Certifying the spin gap of a C₁₂H₁₂ non-Kekulé diradical with one octagon in the Hubbard model

The molecule is C₁₂H₁₂, with the SMILES [CH2]C=CC1=CC=CC([CH2])=CC=C1. Its 12 carbons, numbered in that order, have one π orbital each, and the 12 bonds are 1–2–…–9, 10–11–12, 4–12 and 8–10. The Hamiltonian is H = −t Σ hᵢⱼ + U Σ nᵢ↑nᵢ↓, where hᵢⱼ = Σσ (c†ᵢσ cⱼσ + h.c.) hops along a bond. Here t = 1 and U = 2, so energies are in units of t.

For 12 π electrons in this finite lattice model, E(S) is the lowest energy with total spin S. Which spin lies lowest, and by how much?

Bounds are rounded outwards (lower ones down, upper ones up). Gaps and ratios come from the rounded numbers.

The Hückel levels are ±2.1665, ±1.8248, ±1.4142, ±1.2924, ±0.5536 and 0 (twice), so 12 free electrons leave an open shell, with two in the two orbitals at 0. That level is spanned by |1⟩ − |3⟩ + |5⟩ − |7⟩ + |9⟩ and |5⟩ − |7⟩ + |10⟩ − |12⟩. Atoms 1, 3, 5, 7, 9, 10 and 12 form one sublattice, against five in the other, so Lieb's theorem gives S = 1, but not the size of the gap. The table has the first four of the seven possible spins.

S | multiplets | free electrons | E(S) ≤ (Lanczos vector)
0 | 226,512 | −14.50 | −9.498
1 | 382,239 | −14.50 | −9.706
2 | 196,625 | −13.40 | −8.942
3 | 44,044 | −10.81 | −7.203

The trial states suggest Δ = E(0) − E(1) ≈ 0.208, but a positive lower bound on Δ needs a lower bound on E(0) above −9.706. We minimize ⟨H⟩ over moments for which ⟨A†B⟩ is a positive semidefinite matrix, and verify the dual solution in interval arithmetic. The sector enters as ⟨A†Z⟩ = 0 for Z = Σnᵢ − 12 and the total Sᶻ − S and S⁺, which annihilate a multiplet's top state. Moments are averaged over particle–hole conjugation and the symmetry (5↔12, 6↔11, 7↔10). Rung 0 draws A and B from 1, cᵢσ, nᵢ, nᵢ↑nᵢ↓, cᵢ↑cᵢ↓ and the spins Sᵢ, and each later rung adds a family, all together with adjoints, spin-rotated images and i ↔ j.

rung | added | moments | seconds | E(0) ≥ | E(1) ≥ | Δ ≥ | Δ ≤
0 | – | 199 and 351 | 0.3 | −14.503 | −14.503 | −4.797 | 5.005
1 | nᵢ↓cᵢ↑ on the 12 atoms | 258 and 474 | 0.4 | −10.495 | −10.237 | −0.789 | 0.739
2 | Sᶻᵢcⱼ↑ + S⁻ᵢcⱼ↓ on the 12 bonds | 459 and 903 | 1.5 | −10.026 | −9.938 | −0.320 | 0.440
3 | Sᶻᵢcₖ↑ + S⁻ᵢcₖ↓ on the 14 pairs i, k two bonds apart | 834 and 1699 | 5.8 | −9.910 | −9.866 | −0.204 | 0.368
4 | c†ᵢσ cⱼσ′ and cᵢσ cⱼσ′ on the 12 bonds | 1078 and 2247 | 12 | −9.904 | −9.856 | −0.198 | 0.358
5 | nᵢcⱼ↑ on the 12 bonds | 1494 and 3122 | 26 | −9.894 | −9.843 | −0.188 | 0.345
6 | c†ⱼ↓cᵢ↑cᵢ↓ on the 12 bonds | 2022 and 4221 | 52 | −9.856 | −9.810 | −0.150 | 0.312

No rung proves Δ > 0: the last leaves 0.358 between the bounds on E(0), which is 1.7 times the expected gap. The differences of each rung's two lower bounds, −0.258, −0.088, −0.044, −0.048, −0.051 and −0.046 from rung 1 on, are only estimates, and rungs 1, 2, 3, 4, 5 and 6 have the sign opposite to the trial states'.

Fixing Sᶻ = 0 alone could never prove this order, since the triplet has such a component too. At rung 3 the bound with no condition on the spin is −9.933, against −9.910 for S = 0.

Some uncertified moments at rung 6, beside the symmetry-averaged trial states', are:

moment | S = 0, optimum | S = 0, trial | S = 1, optimum | S = 1, trial
⟨Sᶻ₁⟩ | 0.000 | 0.000 | 0.171 | 0.173
⟨Sᶻ₂⟩ | 0.000 | 0.000 | −0.046 | −0.059
⟨Sᶻ₃⟩ | 0.000 | 0.000 | 0.161 | 0.178
⟨Sᶻ₄⟩ | 0.000 | 0.000 | −0.050 | −0.071
⟨Sᶻ₅⟩ | 0.000 | 0.000 | 0.176 | 0.200
⟨Sᶻ₆⟩ | 0.000 | 0.000 | −0.052 | −0.079
⟨Sᶻ₇⟩ | 0.000 | 0.000 | 0.179 | 0.199
⟨Sᶻ₈⟩ | 0.000 | 0.000 | −0.047 | −0.063
⟨h₁₂⟩ | 1.442 | 1.270 | 1.446 | 1.487
⟨h₂₃⟩ | 1.083 | 1.254 | 1.069 | 1.039
⟨h₃₄⟩ | 1.103 | 0.771 | 1.101 | 1.127
⟨h₄₅⟩ | 0.981 | 1.110 | 0.976 | 0.965
⟨h₅₆⟩ | 1.198 | 1.131 | 1.187 | 1.187
⟨h₆₇⟩ | 1.232 | 1.319 | 1.234 | 1.255
⟨h₇₈⟩ | 0.916 | 0.860 | 0.911 | 0.877
⟨h₈₉⟩ | 1.291 | 1.376 | 1.288 | 1.353
electrons per orbital at −1.2924 | 1.929 | 1.923 | 1.923 | 1.924
electrons per orbital at −0.5536 | 1.821 | 1.797 | 1.778 | 1.834
electrons per orbital at 0.0000 | 1.000 | 1.000 | 1.000 | 1.000
electrons per orbital at 0.5536 | 0.179 | 0.203 | 0.222 | 0.166

For other values of U the first rungs give these lower bounds on Δ.

U | E(1) ≤ | E(0) ≤ | difference | rung 1 | rung 2 | rung 3 | rung 4
1 | −11.872 | −11.759 | 0.113 | −0.394 | −0.156 | −0.098 | −0.093
4 | −6.685 | −6.487 | 0.198 | −1.268 | −0.512 | −0.311 | −0.302
8 | −3.840 | −3.730 | 0.110 | −1.284 | −0.481 | −0.249 | −0.243
16 | −2.003 | −1.944 | 0.059 | −0.857 | −0.289 | −0.120 | −0.118